One electron in SiH₃¹⁶⁺, with neighbouring nuclei 0.5 bohr apart

Nuclei of charges 14, 1, 1 and 1 are fixed with the last three 0.5 bohr from the first, along perpendicular axes. In atomic units and in the continuum, an electron has h = −∇²/2 − Σ Zₖ/rₖ. Bound its lowest level E.

Final and intermediate bounds are rounded outwards (lower ones down, upper ones up), with their coefficients rounded in the safe direction and distances between nuclei down. Gaps come from the printed bounds.

1. The united atom. With kinetic shares 14/17, 1/17, 1/17, 1/17, h is an average of atoms of charge 17, so E ≥ −17²/2 = −144.5.

2. A ball around each nucleus. For any vector field F, −∇² ≥ div F − F². Take F outward, of size Z(1 − x²) with x = r/a, in disjoint balls of radius a, and zero outside. In a ball that leaves the potential −W, with W ≤ Z²(1 − x²)²/2 + 2Zx/a + Σ Zₖ/(dₖ − ax), summed over the other nuclei at distances dₖ. That sum is convex, so it lies below its chord. The resulting quartic is convex for x ≥ 0.6, and below that x² − x⁴/2 ≥ 0.82x². Outside the balls the attraction is harmonic, so it peaks on a surface, where it's below W. Hence E ≥ −max W.
Nucleus 1, a = 0.375: the chord runs from 3/0.5 = 6 to 3/0.125 = 24, so
W ≤ 104 + 92.67x − 196x² + 98x⁴ ≤ max(104 + 92.67²/(4·160.72), 98.67) ≤ 117.4.
Nuclei 2, 3 and 4, a = 0.125: the chord runs from 14/0.5 + 2/0.7071 ≤ 30.83 to 14/0.375 + 2/0.5821 ≤ 40.77, so
W ≤ 31.33 + 25.94x − x² + x⁴/2 ≤ max(31.33 + 0.6·25.94 − 0.36·0.82, 56.77) ≤ 56.8.
So E ≥ −117.4.

3. A trial state. Put e^(−s) at nucleus 1, with s = 14r. Its kinetic energy is (1/2)·14², and its potential is 14·v(s), with v = 1/s − (1/s + 1)e^(−2s).
Charge 14 at the centre: v = 1.
Charge 3 at distance 0.5: s = 7 and v ≥ 0.14285.
So E ≤ (1/2)·14² − 14·(14 + 3·0.14285) ≤ −103.9.

Result: −117.4 ≤ E ≤ −103.9. Relative to the trial state's total binding, 103.9, the gaps are 39.1% (united atom) and 13.0% (balls). The nuclei repel by 42/0.5 + 3/(0.5√2) ≥ 88.2, so the total is at least −29.2, above the −98 of separated nuclei.

Second case. Nuclei of charges 14, 1, 1 and 1 are fixed with the last three 1.65 bohr from the first, along perpendicular axes.

1. The united atom. As in the last case.

2. A ball around each nucleus.
Nucleus 1, a = 1.2375: the chord runs from 3/1.65 ≤ 1.819 to 3/0.4125 ≤ 7.273, so
W ≤ 99.819 + 28.09x − 196x² + 98x⁴ ≤ max(99.819 + 28.09²/(4·160.72), 29.909) ≤ 101.05.
Nuclei 2, 3 and 4, a = 0.4125: the chord runs from 14/1.65 + 2/2.333 ≤ 9.343 to 14/1.2375 + 2/1.9205 ≤ 12.36, so
W ≤ 9.843 + 7.866x − x² + x⁴/2 ≤ max(9.843 + 0.6·7.866 − 0.36·0.82, 17.209) ≤ 17.21.
So E ≥ −101.05.

3. A trial state. Put e^(−s) at nucleus 1, with s = 14r. Its kinetic energy is (1/2)·14², and its potential is 14·v(s), with v = 1/s − (1/s + 1)e^(−2s).
Charge 14 at the centre: v = 1.
Charge 3 at distance 1.65: s = 23.1 and v ≥ 0.043290.
So E ≤ (1/2)·14² − 14·(14 + 3·0.043290) ≤ −99.81.

Result: −101.05 ≤ E ≤ −99.81. Relative to the trial state's total binding, 99.81, the gaps are 44.8% (united atom) and 1.2% (balls). The nuclei repel by 42/1.65 + 3/(1.65√2) ≥ 26.74, so the total is at least −74.31, above the −98 of separated nuclei.

Third case. Nuclei of charges 14, 1, 1 and 1 are fixed with the last three 3 bohr from the first, along perpendicular axes.

1. The united atom. As in the last case.

2. A ball around each nucleus.
Nucleus 1, a = 2.25: the chord runs from 3/3 = 1 to 3/0.75 = 4, so
W ≤ 99 + 15.45x − 196x² + 98x⁴ ≤ max(99 + 15.45²/(4·160.72), 16.45) ≤ 99.38.
Nuclei 2, 3 and 4, a = 0.75: the chord runs from 14/3 + 2/4.242 ≤ 5.139 to 14/2.25 + 2/3.492 ≤ 6.795, so
W ≤ 5.639 + 4.323x − x² + x⁴/2 ≤ max(5.639 + 0.6·4.323 − 0.36·0.82, 9.462) ≤ 9.47.
So E ≥ −99.38.

3. A trial state. Put e^(−s) at nucleus 1, with s = 14r. Its kinetic energy is (1/2)·14², and its potential is 14·v(s), with v = 1/s − (1/s + 1)e^(−2s).
Charge 14 at the centre: v = 1.
Charge 3 at distance 3: s = 42 and v ≥ 0.023809.
So E ≤ (1/2)·14² − 14·(14 + 3·0.023809) ≤ −98.99.

Result: −99.38 ≤ E ≤ −98.99. Relative to the trial state's total binding, 98.99, the gaps are 46.0% (united atom) and 0.39% (balls). The nuclei repel by 42/3 + 3/(3√2) ≥ 14.70, so the total is at least −84.68, above the −98 of separated nuclei.